Free energy of the six-state clock ferromagnet on the square lattice

The infinite square lattice has a site at each integer (x,y). Bonds join sites that differ by (1,0) or (0,1). Each site has an angle θ of 0 to 5 times 60°, and cᵢⱼ = 2cos(θᵢ − θⱼ). The Boltzmann weight has a factor 2^cᵢⱼ for each bond. Bound κ = lim Z^(1/N), where Z sums these weights on a rectangle of N sites with free boundaries. The free energy per site is −kT ln κ.

Bounds are rounded outwards (lower ones down, upper ones up), and the gaps between them come from the printed numbers.

Let λₙ and μₙ be the growth factors of Z per row on an open strip and on a cylinder, with rows of n sites. Building Z column by column instead uses a matrix S that is symmetric, because the weights are mirror symmetric. It is also positive semidefinite, by Schur's product theorem, since the matrix of weights along a bond of a row is. Rayleigh's principle for S, with half of a strip as trial vector, gives κ^(n−m) ≥ λₙ/λₘ for any m < n, and tr Sⁿ gives κⁿ ≤ μₙ (Calkin–Wilf).

Each growth factor is the top eigenvalue of a transfer matrix T. Rows equivalent under spatial symmetry, exchanging 1 with 5 and 2 with 4, exchanging 0 with 2 and 3 with 5 or exchanging 0 with 1, 2 with 5 and 3 with 4 form one class. Entry (i, j) sums the weights of all rows of class j that can follow one of class i.

Strip of 1, on 0 alone: λ₁ = 37/4.
Strip of 2, on 00, 01, 02, 03: 64T = [6288 4672 592 96; 4672 4328 776 148; 2368 3104 1082 292; 1536 2368 1168 393] maps (54, 45, 29, 22) to (569072, 472808, 305354, 232022), so 472808/45 ≤ 64λ₂ ≤ 232022/22. Numerically, λ₂ ≈ 164.46.
Cylinder of 2, joined both ways round, on 00, 01, 02, 03: 256T = [100608 37376 1184 96; 74752 34624 1552 148; 37888 24832 2164 292; 24576 18944 2336 393] maps (29, 23, 13, 9) to (3793536, 2985668, 1700648, 1182321), so 2985668/23 ≤ 256μ₂ ≤ 1182321/9. Numerically, μ₂ ≈ 510.06.

Each eigenvalue lies between a Rayleigh quotient and the largest ratio (Tv)ᵢ/vᵢ of a positive vector (Collatz–Wielandt), and what follows uses those enclosures unrounded, or the exact values. The table takes the best m, and gives the least gap so far in ln κ over the estimated entropy, Δ ≈ 0.75 per site.
n | m | κ ≥ | κ ≤ | gap/Δ | time
2 | 1 | 17.7799 | 22.5845 | 32% | <0.01 s
3 | 2 | 18.7179 | 20.6176 | 13% | 0.01 s
4 | 3 | 19.0267 | 20.0202 | 6.8% | 0.04 s
5 | 4 | 19.1560 | 19.7635 | 4.2% | 0.3 s
6 | 5 | 19.2202 | 19.6294 | 2.8% | 2 s
7 | 6 | 19.2562 | 19.5503 | 2.0% | 21 s

The trial vector may also weight the states 0, 1, 2, 3, 4, 5 along each side of the strip: (2, 3, 2, 1, 0, 1) lifts √(λ₃/λ₁) from 18.2429 to 19.2305, and (4, 5, 4, 3, 0, 3) lifts √(λ₅/λ₃) from 19.0912 to 19.3163.

Altogether 19.3163 ≤ κ ≤ 19.5503, so 2.960 ≤ ln κ ≤ 2.973. With all weights raised to the powers 1 ∓ 0.5, μ₆ gives κ ≤ 7.8189 and κ ≤ 66.9275. As ln κ is convex in that power, chords to κ ≥ 19.3163 bound its slope, the mean log weight per site: 1.80 ≤ ⟨ln w⟩ ≤ 2.49. So the entropy has 0.47 ≤ ln κ − ⟨ln w⟩ ≤ 1.18.